Building the Kantorovich potential of three electrons on 8 sites of a simple cubic lattice

A finite lattice model has three electrons, at most one per site. The sites are A (0,2,0), B (1,2,0), C (1,3,0), D (1,0,1), E (2,1,1), F (0,2,1), G (1,2,1), H (2,2,1). The Coulomb pair energy 60/r is rounded to w = 60, 42, 35, 30, 27, 24, 19 at squared distances r² = 1, 2, 3, 4, 5, 6, 10. The mean occupations are ρ = A 0.3, B 0.3, C 0.2, D 0.6, E 0.4, F 0.2, G 0.4, H 0.6. A plan is a mixture of configurations (lists of occupied sites) with these means, and V is the least mean repulsion of any plan. No quantum state with these occupations has less.

The pair energies are
   B  C  D  E  F  G  H
A 60 42 24 24 60 42 27
B    60 27 35 42 60 42
C       19 24 35 42 35
D          42 27 30 27
E             27 42 60
F                60 30
G                   60

Given any potential u on the sites, call a configuration's repulsion minus its sum of u its net energy. If c is the lowest of the 56 net energies, averaging gives V ≥ c + Σ u_i ρ_i. Start from the Fermi–Amaldi potential, 2/3 of Σ_{j≠i} w_ij ρ_j, rounded: u = A 64, B 79, C 64, D 46, E 71, F 71, G 81, H 65. The lowest is CEF, with c = 86 − 64 − 71 − 71 = −120, so V ≥ −120 + 197.3 = 77.3.

If every lowest configuration has at most k electrons in a set S, but ρ(S) > k, raising u on S by δ gains δ(ρ(S) − k), until a fuller configuration ties. Each step scans many sets for an S with a large gain. It lists the configurations that are lowest, then one that ties with them soonest and its present net energy.
1. S = DGH has ρ = 1.6 but gets none from CEF. CDG has 2 there, at 91 − 64 − 46 − 81 = −100, so δ = 20/2 = 10. Now u = (64, 79, 64, 56, 71, 71, 91, 75), c = −120, V ≥ 93.3.
2. S = BH has ρ = 0.9 but gets none from CDG, CEF. DFH has 1 there, at 84 − 56 − 71 − 75 = −118, so δ = 2. Now u = (64, 81, 64, 56, 71, 71, 91, 77), c = −120, V ≥ 95.1.
3. S = ABEGH has ρ = 2 but gets 1 from CDG, CEF, DFH. ADH has 2 there, at 78 − 64 − 56 − 77 = −119, so δ = 1. Now u = (65, 82, 64, 56, 72, 71, 92, 78), c = −121, V ≥ 96.1.
4. S = BGH has ρ = 1.3 but gets at most 1 from ADH, AEG, BEF, CDG, CEF, DFH. BDH has 2 there, at 96 − 82 − 56 − 78 = −120, so δ = 1. Now u = (65, 83, 64, 56, 72, 71, 93, 79), c = −122, V ≥ 96.4.
5. S = CEH has ρ = 1.2 but gets 1 from ADH, AEG, BDH, BEF, CDG, DFH. CEF has 2 there, at 86 − 64 − 72 − 71 = −121, so δ = 1. Now u = (65, 83, 65, 56, 73, 71, 93, 80), c = −123, V ≥ 96.6.

The lowest configurations can now be mixed into ρ, and such a plan attains the bound:
probability | configuration | repulsion | sum of u
0.3 | BDH | 27 + 42 + 27 = 96 | 219
0.2 | AEG | 24 + 42 + 42 = 108 | 231
0.2 | CEG | 24 + 42 + 42 = 108 | 231
0.2 | DFH | 27 + 27 + 30 = 84 | 207
0.1 | ADH | 24 + 27 + 27 = 78 | 201
Hence V = 0.3·96 + 0.2·108 + 0.2·108 + 0.2·84 + 0.1·78 = 96.6, which is 51.44 below the mean field, Σ_{i<j} w_ij ρ_i ρ_j = 148.04. Relative to that 51.44, the gap was 38% initially, 6.4% after step 1, 0.97% after step 3 and 0.39% after step 4.

Since c doesn't depend on ρ, the same u is a tangent bound for every other density:
charge moved | tangent bound | exact | an optimal plan
0.2 from D to G | 96.6 + 0.2·37 = 104 | 106.8 | 0.2 AEG + 0.2 BDH + 0.2 CEG + 0.1 AGH + 0.1 BFH + 0.1 DFH + 0.1 DGH
0.2 from E to G | 96.6 + 0.2·20 = 100.6 | 103.4 | 0.2 AEG + 0.2 BDH + 0.2 CDG + 0.1 AGH + 0.1 BFH + 0.1 DFH + 0.1 DGH
0.3 from H to D | 96.6 − 0.3·24 = 89.4 | 94.4 | 0.2 ADH + 0.2 BDE + 0.2 CDG + 0.1 ADG + 0.1 BEF + 0.1 DEG + 0.1 DFH
0.6 from H to B | 96.6 + 0.6·3 = 98.4 | 110.2 | 0.4 BDG + 0.2 BEF + 0.1 ABD + 0.1 ABE + 0.1 ACE + 0.1 BCD